Lowest level of a polyomino of 17 squares with free and attractive walls

· · · · · A ·
· · · · B C ·
D · · E F G H
I J · K L M ·
· N O P · Q ·

In the union of these 17 unit squares, a particle has the energy ∫|∇ψ|² + ∮αψ², so that ∂ψ/∂n + αψ = 0 on the boundary. Here α = −1 along the right of MQ and the bottom of Q; and α = 0 (free, or Neumann) on every other wall. Bound the lowest eigenvalue λ, in the continuum. Then bound the probabilities of some well-occupied squares.

Bounds, including those on probabilities, are rounded outwards (lower ones down, upper ones up). Gaps and the probabilities' ranges come from the printed bounds.

A constant ψ gives λ ≤ (−1×3)/17 = −3/17. Along a straight run of squares, the energy per unit probability is at least the lowest level of an interval with the same length and end coefficients.

direction | runs | length | α at the ends | level ≥
along x | A, D | 1 | 0, 0 | 0
along x | BC, IJ | 2 | 0, 0 | 0
along x | EFGH | 4 | 0, 0 | 0
along x | KLM | 3 | −1, 0 | −1.010
along x | NOP | 3 | 0, 0 | 0
along x | Q | 1 | −1, 0 | −1.440
along y | ACGMQ | 5 | −1, 0 | −1.001
along y | BFL, EKP | 3 | 0, 0 | 0
along y | DI, JN | 2 | 0, 0 | 0
along y | H, O | 1 | 0, 0 | 0

No square's two runs are cheaper than Q's, so slicing gives λ ≥ −2.441.

From above, try a piecewise bilinear ψ with these corner values:

 ·  ·  ·  ·  ·  0  0  ·
 ·  ·  ·  ·  0  0  0  ·
 0  0  ·  0  0  0  0  0
 0  0  0  0  0  1  1  0
 0  0  0  0  0  3  7  ·
 ·  0  0  0  0 11 20  ·

Summed over A to Q, ∫|∇ψ|² = (0 + 0 + 0 + 0 + 0 + 4 + 6 + 4 + 0 + 0 + 0 + 34 + 136 + 0 + 0 + 0 + 940)/6 = 562/3 and ∫ψ² = (0 + 0 + 0 + 0 + 0 + 4 + 12 + 4 + 0 + 0 + 0 + 52 + 388 + 0 + 0 + 0 + 4246)/36 = 2353/18. The integral of ψ² is 1387/3 where α = −1. So λ ≤ −4950/2353 ≤ −2.103.

Hersch's method gives each shared edge its own number p, and adds p∫ψ² over that edge to the energy on one side and −p∫ψ² on the other, which changes nothing in total. Each square then separates into intervals with these Robin coefficients at their ends (α at walls), and λ is at least the lowest square's level. The table gives each interval's two coefficients and its ground state, with rounded constants and coordinates measured within the square, and adds up the exact levels, each rounded down.

square | x ends: ground state | y ends: ground state | level ≥
A | (0, 0): 1 | (−1.39, 0): cosh(1.53(1−y)) | −2.334
B | (0, 0): 1 | (−1.39, 0): cosh(1.53(1−y)) | −2.334
C | (0, 0): 1 | (−1.52, 1.39): cosh(1.53(1−y) + 1.5) | −2.331
D | (0, 0): 1 | (−1.39, 0): cosh(1.53(1−y)) | −2.334
E | (0, −1.19): cosh(1.36x) | (−0.43, 0): cosh(0.707(1−y)) | −1.846 − 0.500 = −2.346
F | (1.19, −1.06): sinh(1.04x + 1.4) | (−1.15, 1.39): sinh(1.12(1−y) + 1.1) | −1.088 − 1.265 = −2.353
G | (1.06, 1.39): cos(1.42x − 0.64) | (−2.07, 1.52): cosh(2.08(1−y) + 0.93) | 2.009 − 4.327 = −2.318
H | (−1.39, 0): cosh(1.53(1−x)) | (0, 0): 1 | −2.334
I | (0, −1.71): cosh(1.81x) | (0, 1.39): cos(0.964y) | −3.259 + 0.929 = −2.330
J | (1.71, 0): cos(1.03(1−x)) | (−1.75, 0): cosh(1.84(1−y)) | 1.058 − 3.388 = −2.330
K | (0, −1.91): cosh(1.98x) | (1.73, 0.43): cos(1.27y − 0.94) | −3.935 + 1.603 = −2.332
L | (1.91, −1.78): sinh(1.78x + 1.7) | (0, 1.15): cos(0.904y) | −3.156 + 0.817 = −2.339
M | (1.78, −1): sinh(0.895x + 0.55) | (−1.29, 2.07): sinh(1.24(1−y) + 0.69) | −0.802 − 1.529 = −2.331
N | (0, −1.76): cosh(1.85x) | (0, 1.75): cos(1.04y) | −3.421 + 1.073 = −2.348
O | (1.76, −1.54): sinh(1.53x + 1.3) | (0, 0): 1 | −2.341
P | (1.54, 0): cos(0.996(1−x)) | (0, −1.73): cosh(1.82y) | 0.992 − 3.323 = −2.331
Q | (0, −1): cosh(1.20x) | (−1, 1.29): sinh(0.957(1−y) + 0.96) | −1.440 − 0.917 = −2.357

Hence λ ≥ −2.357, set by Q. Subdividing tightens this. Each row below uses the optimal p on its grid for the lower bound, and Rayleigh–Ritz with piecewise biquadratic functions for the upper one. Graded parts grow as 1:3:5:… from both ends.

parts per side | numbers p | functions | lower | upper | gap/(−upper) | time
1 | 19 | 99 | −2.354 | −2.324 | 1.3% | 10 ms
2 equal | 106 | 333 | −2.344 | −2.331 | 0.56% | 20 ms
4 graded | 484 | 1209 | −2.3370 | −2.3336 | 0.15% | 40 ms
8 graded | 2056 | 4593 | −2.33493 | −2.33404 | 0.038% | 0.2 s
16 graded | 8464 | 17889 | −2.33435 | −2.33411 | 0.010% | 0.8 s

Add a potential ±v where the ground state has probability P. As a trial state it gives λ(±v) ≤ λ ± vP, so with λ ≤ −2.33411, Hersch's lower bounds on λ(+v) and λ(−v) confine P.

place | v | λ(+v) ≥ | λ(−v) ≥ | proved range of P | best trial state
Q | 0.1 | −2.24358 | −2.42578 | 90.5% to 91.7% | 91.1%
M | 0.2 | −2.31918 | −2.35075 | 7.4% to 8.4% | 7.9%